Spin conditions in density-matrix bounds: SiP at 4 Å, (9e, 8o)

The bond is stretched from 1.98 to 4 Å. H is the Coulomb Hamiltonian of 9 electrons in the 8 natural orbitals of a ²B₁ CASSCF/cc-pVDZ solution, with 10 inner orbitals (6 a₁, 2 b₁, 2 b₂) kept full. This finite model is defined by its integrals in double precision, and its lower bounds say nothing about the continuum.

Orbitals (C2v labels; main atomic weights):
1 (a₁): P 3sσ
2 (a₁): Si 3sσ
3 (a₁): σ; P 3p 53%, Si 3p 47%
4 (b₂): π; P 3p 51%, Si 3p 49%
5 (b₁): P 3pπ
6 (b₂): π*; Si 3p 51%, P 3p 49%
7 (a₁): σ*; Si 3p 52%, P 3p 47%
8 (b₁): Si 3pπ

The determinant Φ with occupations |22221000⟩ and unpaired spins up lies at −629.3217 hartree. E is H's lowest doublet eigenvalue, in millihartree (mEh) from there, and −E will be called the correlation energy. How much does each way of imposing the spin tighten the lower bound, and can the bounds order the doublet and the quartet of this H?

Energy bounds are rounded outwards (lower ones down, upper ones up). The gaps and percentages that follow come from the printed numbers.

⟨H⟩ is linear in the one- and two-electron density matrices (the moments), so its minimum under conditions that every state obeys is a lower bound, here certified in interval arithmetic. The minimizing moments are called the optimum. With annihilators a, occupations n = a†a and their total N, ⟨B†B⟩ ≥ 0 for any linear combination B of monomials aa (D), a†a† (Q) or a†a (G). For aaa (T1) or a†aa (T2), the three-electron terms cancel in ⟨B†B + BB†⟩ ≥ 0. T2′ is ⟨B†B + CC†⟩ ≥ 0, where C is of type a†aa and B adds single annihilators to it.

Full CI (588 ²B₁ functions) gives a state Ψ with the leading weights |22221000⟩ 0.212, |22201200⟩ 0.168, |22111110⟩ 0.136, |22211100⟩ 0.125, |22021020⟩ 0.083, |22001220⟩ 0.072 and occupations 1.999, 1.959, 1.304, 1.068, 1.000, 0.932, 0.694, 0.044. With such a weight, Φ may lie well above the Hartree–Fock determinant, which would make relative gaps look smaller. Ψ proves E ≤ −250.042 and is numerically exact, so a lower bound's gap to that is its own slack. The lowest quartet (⁴B₁, led by |22211100⟩ 0.366, |22121010⟩ 0.179) is at most −247.764 and the lowest sextet (⁶B₁, led by |22111110⟩ 0.978, |20111112⟩ 0.018) is at most −243.0.

With only ⟨X(N − 9)⟩ = 0, for X = 1 or a†a, every spin is admitted. ⟨X(S_z − 1/2)⟩ = 0 admits every S ≥ 1/2. ⟨S²⟩ = 3/4 can also be put on spin-averaged moments. One can also fix ⟨S²⟩ together with any S_z of the doublet. In the top component, S_z = 1/2, which is Ψ's and has 5 ↑ and 4 ↓ electrons, ⟨S₋S₊⟩ = 3/4 − 1/2×3/2 = 0, so ⟨XS₊⟩ = 0 as well.

Lower bounds on E, with gaps over the correlation energy (– was not run):
imposed | moments | DQG | DQG+T1 | DQG+T1+T2′ | seconds | ⟨S²⟩ at DQG
no spin | 352 | −258.47 (3.4%) | −252.48 (0.98%) | −250.293 (0.10%) | 0.3/0.7/3.2 | 0.90
S², averaged | 352 | −258.46 (3.4%) | −252.46 (0.97%) | −250.293 (0.10%) | 0.2/0.5/2.8 | 0.75
S_z = 1/2 alone | 876 | −257.41 (2.9%) | −251.693 (0.66%) | – | 1.1/2.0 | 1.34
S², S_z = 1/2, S₊ | 876 | −257.05 (2.8%) | −251.473 (0.57%) | −250.211 (0.068%) | 1.1/2.0/12 | 0.75

The top component closes 17% of the averaged DQG gap.

With S_z = 1/2 alone, the DQG optimum breaks ⟨XS₊⟩ = 0 for X = a†₆↓a₆↑.
term of XS₊ | Ψ | that optimum
a†₁↑a†₆↓a₆↑a₁↓ | 0.000 | 0.000
a†₂↑a†₆↓a₆↑a₂↓ | 0.000 | 0.001
a†₃↑a†₆↓a₆↑a₃↓ | −0.044 | −0.030
a†₄↑a†₆↓a₆↑a₄↓ | 0.053 | 0.125
a†₅↑a†₆↓a₆↑a₅↓ | −0.059 | 0.039
n₆↓ − n₆↑n₆↓ | 0.098 | 0.171
a†₆↓a†₇↑a₇↓a₆↑ | −0.049 | −0.044
a†₆↓a†₈↑a₈↓a₆↑ | 0.000 | −0.004
sum | −0.001 (0 before rounding) | 0.258

Even in the top component, the DQG optimum violates T1, for example on orbitals 3 [σ], 5 [P 3pπ] and 7 [σ*]. Take B₁ = a₅↓a₃↓a₃↑ and B₂ = a₇↓a₅↑a₃↓ (braces are anticommutators).
rounded mean of | Ψ | DQG
{B₁†, B₁} = n₃↑n₃↓n₅↓ + (1−n₃↑)(1−n₃↓)(1−n₅↓) = 1 − n₃↑ − n₃↓ − n₅↓ + n₃↑n₃↓ + n₃↑n₅↓ + n₃↓n₅↓ | 0.261 | 0.304
{B₂†, B₂} = n₃↓n₅↑n₇↓ + (1−n₃↓)(1−n₅↑)(1−n₇↓) | 0.137 | 0.047
{B₁†, B₂} = −[n₃↓ + (1−n₃↓)]a†₃↑a†₅↓a₇↓a₅↑ = −a†₃↑a†₅↓a₇↓a₅↑ | −0.182 | −0.151
In the last column the cross term's size exceeds the Cauchy–Schwarz limit √(0.304×0.047) = 0.120. For B = B₁ + 2B₂, ⟨B†B + BB†⟩ = 0.304 + 4×0.047 − 4×0.151 = −0.112, against 0.081 in Ψ. Alone, this 2×2 block gains next to nothing.

There too, the DQG optimum violates T2, for example on orbitals 3 [σ], 4 [π], 6 [π*] and 7 [σ*]. Take B₁ = a†₆↑a₇↓a₇↑ and B₂ = a†₄↓a₇↓a₃↓.
rounded mean of | Ψ | DQG
{B₁†, B₁} = (1−n₆↑)n₇↑n₇↓ + n₆↑(1−n₇↑)(1−n₇↓) = n₆↑ − n₆↑n₇↑ − n₆↑n₇↓ + n₇↑n₇↓ | 0.372 | 0.428
{B₂†, B₂} = n₃↓(1−n₄↓)n₇↓ + (1−n₃↓)n₄↓(1−n₇↓) | 0.142 | 0.058
{B₁†, B₂} = [n₇↓ + (1−n₇↓)]a†₄↓a†₇↑a₆↑a₃↓ = a†₄↓a†₇↑a₆↑a₃↓ | −0.215 | −0.198
In the last column the cross term's size exceeds the Cauchy–Schwarz limit √(0.428×0.058) = 0.158. For B = B₁ + 2B₂, ⟨B†B + BB†⟩ = 0.428 + 4×0.058 − 4×0.198 = −0.132, against 0.080 in Ψ. Alone, this 2×2 block gives E ≥ −257.03, closing 0.3% of the gap.

With averaged moments, the DQG optimum violates T1, for example on orbitals 3 [σ], 6 [π*] and 7 [σ*]. For B = a₇↑a₆↑a₃↑, {B†, B} = n₃↑n₆↑n₇↑ + (1−n₃↑)(1−n₆↑)(1−n₇↑) = 1 − n₃↑ − n₆↑ − n₇↑ + n₃↑n₆↑ + n₃↑n₇↑ + n₆↑n₇↑ has the mean 0.046 in the averaged Ψ, but −0.023 in that optimum.

The quartet is bounded with averaged moments and ⟨S²⟩ = 15/4. With the top component's bounds and the two trial energies, that encloses its height above the doublet.
conditions | quartet ≥ | at least | at most
DQG | −257.53 | −257.53 − (−250.042) = −7.488 | −247.764 − (−257.05) = 9.286
DQG+T1 | −249.89 | −249.89 − (−250.042) = 0.152 | −247.764 − (−251.473) = 3.709
DQG+T1+T2′ | −248.044 | −248.044 − (−250.042) = 1.998 | −247.764 − (−250.211) = 2.447
DQG+T1 proves that the doublet is the lower of the two in these orbitals, and the last rung pins the splitting to a width of 0.449, or 20% of the trial energies' difference.